Band bottom of a rectangular array of antidots with plane group pg

A particle in the infinite continuum has H = −∇²/(4π²) + V. The cell is spanned by perpendicular vectors of lengths 1 and 1.5. With centres in fractional coordinates, V = 1 in discs of radius 0.25 centred at (0.05, 0.05) and (0.95, 0.55); V = 1 in discs of radius 0.12 centred at (0.45, 0.45) and (0.55, 0.95); and V = 0 elsewhere. Bound its least energy E₀.

Bounds are rounded outwards (lower ones down, upper ones up), and each term in a sum's upper bound is rounded up. Percentage widths come from the printed numbers.

The discs fill f = 2×π×0.25²/1.5 ≈ 0.261799 and 2×π×0.12²/1.5 ≈ 0.060319 of the cell. So ⟨V⟩ ≈ 0.322118, its variance is σ² ≈ 0.21836, and 0 ≤ E₀ ≤ 0.3222. Wave vectors are listed in the reciprocal basis, so exp(2πi G·r) is periodic for integers G = (h, j), and |G|² = h² + (4/9)j². The ground state is periodic, and every wave but the constant has kinetic energy t = |G|² ≥ 4/9. Temple's bound is ⟨V⟩ − σ²/(4/9 − ⟨V⟩) ≥ −1.47, no better than min V. Capping all those t at 4/9 lowers H to 4/9 + V minus 4/9 times the projector on the constant. So E is a lower bound if 4/9 + V − E is positive, with harmonic mean at least 4/9. At E = 0.107 that mean is 1/(0.261799/(4/9 + 0.893) + 0.060319/(4/9 + 0.893) + 0.677882/(4/9 − 0.107)) ≈ 0.44450.

The Fourier coefficients are V(G) = Σ V f F S, where F = 2J₁(x)/x at x = 2π|G| × radius, and S is the mean of exp(−2πi G·r) over the centres. Let w sum |V(G)|² over a set of equivalent G, so that by Parseval the w total σ². Among the first shells, it vanishes for (0, 1) and (0, 3). Off the constant, H ≥ t, so by the Schur complement any E below 4/9 with Σ w/(t − E) ≤ ⟨V⟩ − E is a lower bound. Try E = 0.2094, with F and w calculated from unrounded values:

G | count | t | x | F | S | w | w/(t − 0.2094) ≤
(1, 0) | 2 | 1 | 1.57, 0.75 | 0.722, 0.931 | 0.951, −0.951 | 0.031908 | 0.04036
(1, 1) | 4 | 13/9 | 1.89, 0.91 | 0.616, 0.901 | −0.095 − 0.294i, −0.095 + 0.294i | 0.00565 | 0.00458
(0, 2) | 2 | 16/9 | 2.09, 1.01 | 0.543, 0.879 | 0.809 − 0.588i, 0.809 + 0.588i | 0.05539 | 0.03532
(1, 2) | 4 | 25/9 | 2.62, 1.26 | 0.356, 0.815 | 0.769 − 0.559i, −0.769 − 0.559i | 0.02990 | 0.01165
(2, 0) | 2 | 4 | 3.14, 1.51 | 0.181, 0.741 | 0.809, 0.809 | 0.01112 | 0.00294
(2, 1) | 4 | 40/9 | 3.31, 1.59 | 0.130, 0.716 | −0.182 − 0.559i, 0.182 − 0.559i | 0.00748 | 0.00177

The remaining 0.07691, or 35% of σ², has t ≥ 5 and adds at most 0.01606. The total, 0.11268, is under ⟨V⟩ − E ≥ 0.11271, so E₀ ≥ 0.2094, which beats 0.107.

Now keep all waves below t = Λ, and write [g] for a function's matrix in them. Schur's bound subtracts ([V²] − [V]²)/(Λ − E) from [V]. Capping the kinetic energy at Λ replaces [V] by [1/(Λ + V − E)]⁻¹ − Λ + E, since a positive g is at least [1/g]⁻¹. Either way, E is a lower bound if t plus that matrix has no eigenvalue below E.

waves | Λ | Ritz (upper) | Schur | capped | width/(⟨V⟩ − E₀) | time
1 | 4/9 | 0.33 | −0.09 | 0.10 | 319% | 3 ms
9 | 16/9 | 0.291 | 0.185 | 0.215 | 106% | 3 ms
27 | 52/9 | 0.255 | 0.242 | 0.243 | 17% | 5 ms
65 | 136/9 | 0.2507 | 0.2485 | 0.2486 | 2.9% | 16 ms
199 | 388/9 | 0.25026 | 0.24975 | 0.24975 | 0.71% | 0.1 s
599 | 128 | 0.250104 | 0.250012 | 0.250012 | 0.13% | 1.9 s

So 0.250012 ≤ E₀ ≤ 0.250104. The table's percentages take ⟨V⟩ − E₀ as 0.072014. From 65 waves on, the width falls about as Λ^−1.5. The Ritz state has kinetic energy 0.058, and 14% and 5.6% of its weight in the two sets of discs, which fill 26% and 6.0%.

Second-order perturbation theory has Σw/t ≈ 0.03191 + 0.00391 + 0.03116 + 0.01076 + 0.00278 + 0.00168, plus at most 0.01539. Its energy, in [0.2245, 0.2400], is provably too low.

At other strengths:

V scaled by | ⟨V⟩ | capped, one wave | E₀ from 199 waves
−1 | −0.3221 | −0.7472 | [−0.42407, −0.42346]
0.25 | 0.0805 | 0.0560 | [0.07529, 0.07533]
1 | 0.3221 | 0.1070 | [0.24975, 0.25026]
4 | 1.2885 | 0.1328 | [0.5809, 0.5855]